Casimir bounds for Cu₁₀Cr₆ as a 16-site fragment of the simple cubic lattice

Sites 1…6, 10, 11, 15, 16 are Cu²⁺ (s = 1/2); sites 7, 8, 9, 12, 13, 14 are Cr³⁺ (s = 3/2). H = Σ J Sᵢ·Sⱼ over 21 bonds (model values, cm⁻¹):
J = 16 on 7–8, 13–14
J = 10 on 1–7, 2–8, 3–13, 4–14, 5–7, 6–8, 7–10, 8–11, 9–10, 10–13, 11–12, 11–14, 13–15, 14–16
J = −10 on 1–2, 3–4, 5–6, 10–11, 15–16
Bound E₀, the lowest of its 4,194,304 energies, by splitting H into solvable pieces.

Bounds are rounded outwards (lower ones down, upper ones up). Gaps, the slack and its shares come from the printed numbers.

If H is a sum of pieces, E₀ is at least the sum of their lowest eigenvalues. S(A) sums the spins on the sites A, so S(A)² = Σ s(s+1) + 2Σ Sᵢ·Sⱼ. Two such spins of sizes a and b, coupled to c (written a ⊗ b → c), have S(A)·S(B) = [c(c+1) − a(a+1) − b(b+1)]/2. Images are under the 16 symmetries generated by (3 15)(4 16), (1 2)(3 4)(5 6)(7 8)(9 12)(10 11)(13 14)(15 16) and (1 3)(2 4)(5 15)(6 16)(7 13)(8 14).

Minimizing each bond, E₀ ≥ −5×10×(1/2)×(1/2) − 14×10×(1/2)×(3/2 + 1) − 2×16×(3/2)×(3/2 + 1) = −307.5. That would need S₇·S(1,5,8,10) = −3×1.25 − 3.75 = −7.5, below its minimum −6.

A star is a site with some of its neighbours. A linear program shares the couplings among stars:
  8 S₇·S(1,5,8) ≥ −8×(3/2)×(5/2 + 1) = −42; likewise S₈·S(2,6,7), S₁₃·S(3,14,15) and S₁₄·S(4,13,16)
  10 S₁₀·S(7,9,13) ≥ −10×(1/2)×(9/2 + 1) = −27.5; likewise S₁₁·S(8,12,14)
  2 S₇·S(1,5) ≥ −2×1×(3/2 + 1) = −5; likewise S₈·S(2,6), S₁₃·S(3,15) and S₁₄·S(4,16)
  −10 S₁·S₂ ≥ −10×(1/2)×(1/2) = −2.5; likewise S₃·S₄, S₅·S₆ and S₁₅·S₁₆
  −10 S₁₀·S₁₁ ≥ −10×(1/2)×(1/2) = −2.5
Pairs in several pieces get their full J: 8 + 2 = 10 on 1–7; 2×8 = 16 on 7–8 (and pairs equivalent by symmetry). So E₀ ≥ −4×42 − 2×27.5 − 4×5 − 4×2.5 − 2.5 = −255.5. Bicliques such as S(1,8)·S(2,7) gain nothing.

S(A)², S(B)² and S(A)·S(B) commute, so mixed pieces are solvable too, bonded or not:
  7.4 S₇·S(1,5,8) + 2.2 S(1,5,8)² is least at 3/2 ⊗ 5/2 → 1: 7.4×(−5.25) + 2.2×8.75 = −19.6 [4 images]
  0.6 S₇·S(2,6,8) + 0.5 S(2,6,8)² is least at 3/2 ⊗ 3/2 → 0: 0.6×(−3.75) + 0.5×3.75 = −0.375 [4 images]
  10 S₁₀·S(7,9,13) ≥ −10×(1/2)×(9/2 + 1) = −27.5; likewise S₁₁·S(8,12,14)
  −5 S₁·S(2,8) + 0.8 S(2,8)² is least at 1/2 ⊗ 1 → 3/2: −5×0.5 + 0.8×2 = −0.9 [8 images]
  −5.4 S₁·S₅ ≥ −5.4×(1/2)×(1/2) = −1.35; likewise S₂·S₆, S₃·S₁₅ and S₄·S₁₆
  −10 S₁₀·S₁₁ ≥ −10×(1/2)×(1/2) = −2.5
Pairs in several pieces get their full J: −2×5 = −10 on 1–2; 4.4 + 1 − 5.4 = 0 on 1–5; 7.4 + 1.6 + 1 = 10 on 1–7; 4.4 + 0.6 − 5 = 0 on 1–8; 2×7.4 + 2×0.6 = 16 on 7–8 (and pairs equivalent by symmetry). Subtract the squares' s(s+1) terms, 17.2×3.75 + 28×0.75 = 85.5. So E₀ ≥ −4×19.6 − 4×0.375 − 2×27.5 − 8×0.9 − 4×1.35 − 2.5 − 85.5 = −235.5.

Any state's mean energy bounds E₀ from above. A collinear state with 2, 4, 6, 7, 9, 11, 13, 16 down frustrates 1–2, 3–4, 5–6, 10–11, 15–16 and gives −2×36 − 14×7.5 + 5×2.5 = −164.5. In a coupled state Sᵢ acts as gᵢS(A) (projection theorem), with g = 1 at first. Joining A to B adds the energy K times the product S(A)·S(B), where K = Σ J gᵢgⱼ over the bonds between them:
  Align S(2,6) to 1: g = 1/2.
  Align S(3,14,15) to 5/2: g = 1/5 for s = 1/2 and 3/5 for s = 3/2.
  Align S(4,11,16) to 3/2: g = 1/3.
  Align S(5,10) to 1: g = 1/2.
  Align S(7,9) to 3: g = 1/2.
  S(3,14,15) with S₁₃, 5/2 ⊗ 3/2 → 1: product (2 − 8.75 − 3.75)/2 = −5.25, K = 2×10×(1/5) + 16×(3/5) = 13.6, energy −71.4; g scales by (8.75 − 5.25)/2 = 7/4 and −3/4.
  S(5,10) with S(7,9), 1 ⊗ 3 → 2: product (6 − 2 − 12)/2 = −4, K = 3×10×(1/2)×(1/2) = 7.5, energy −30; g scales by (2 − 4)/6 = −1/3 and 4/3.
  S₁ with S(5,7,9,10), 1/2 ⊗ 2 → 3/2: product (3.75 − 0.75 − 6)/2 = −1.5, K = 10×(2/3) = 20/3, energy −10; g scales by (0.75 − 1.5)/3.75 = −1/5 and 6/5.
  S(1,5,7,9,10) with S(2,6), 3/2 ⊗ 1 → 5/2: product (8.75 − 3.75 − 2)/2 = 1.5, K = −2×10×(−1/5)×(1/2) = 2, energy 3; g scales by (3.75 + 1.5)/8.75 = 3/5 and 2/5.
  S(3,13,14,15) with S₁₂, 1 ⊗ 3/2 → 5/2: product (8.75 − 2 − 3.75)/2 = 1.5, K = 0, energy 0; g scales by (2 + 1.5)/8.75 = 2/5 and 3/5.
  S(3,12,13,14,15) with S(4,11,16), 5/2 ⊗ 3/2 → 1: product (2 − 8.75 − 3.75)/2 = −5.25, K = −2×10×(7/50)×(1/3) + 10×(1/3)×(3/5) + 3×10×(1/3)×(21/50) = 79/15, energy −27.65; g scales by (8.75 − 5.25)/2 = 7/4 and −3/4.
  S(3,4,11…16) with S₈, 1 ⊗ 3/2 → 5/2: product (8.75 − 2 − 3.75)/2 = 1.5, K = 10×(−1/4) = −2.5, energy −3.75; g scales by (2 + 1.5)/8.75 = 2/5 and 3/5.
  S(1,2,5,6,7,9,10) with S(3,4,8,11…16), 5/2 ⊗ 5/2 → 0: product (0 − 8.75 − 8.75)/2 = −8.75, K = 2×10×(1/5)×(3/5) + 16×(12/25)×(3/5) − 10×(−3/25)×(−1/10) + 10×(−21/100)×(−3/25) = 7.14, energy −62.475.
So E₀ ≤ −71.4 − 30 − 10 + 3 − 27.65 − 3.75 − 62.475 = −202.275, with S = 0.

method | certified E₀ | relative gap to −217.19
21 bonds | ≥ −307.50 | 42%
+ 74 stars | ≥ −255.50 | 18%
+ 6 bicliques | ≥ −255.50 | 18%
23 pieces as above | ≥ −235.50 | 8.4%
best mixed pieces found on pairs, ≤ 6 connected sites, stars or bicliques (0.2 s) | ≥ −231.98 | 6.8%
SDP, ⟨O†O⟩ ≥ 0 for O linear in the spins (24 moments, <0.1 s) | ≥ −318.46 | 47%
SDP, O quadratic (737 moments, 1 s) | ≥ −219.15 | 0.90%
collinear | ≤ −164.50 | 24%
coupled | ≤ −202.27 | 6.9%
matrix-product state (80 multiplets kept, S = 0, 0.9 s) | ≤ −217.19 | 0

Uncertified ⟨Sᵢ·Sⱼ⟩, averaged over images, in the matrix-product state (coupled state in brackets): −0.13 (−0.20) on 1–2, −1.02 (−0.96) on 1–7, −2.90 (−2.84) on 7–8, −0.70 (−0.58) on 7–10, −1.06 (−1.03) on 9–10, −0.14 (−0.11) on 10–11. The last split's slack, −217.19 + 235.5 = 18.31, divides among its pieces by how far their means in that state (from unrounded correlations) exceed their minima:
piece | mean | minimum | share with images
10 S₁₀·S(7,9,13) | −24.68 | −27.5 | 31%
7.4 S₇·S(1,5,8) + 2.2 S(1,5,8)² | −18.29 | −19.6 | 29%
−10 S₁₀·S₁₁ | 1.4 | −2.5 | 21%
−5 S₁·S(2,8) + 0.8 S(2,8)² | −0.64 | −0.9 | 11%
0.6 S₇·S(2,6,8) + 0.5 S(2,6,8)² | −0.15 | −0.375 | 5%
−5.4 S₁·S₅ | −1.22 | −1.35 | 3%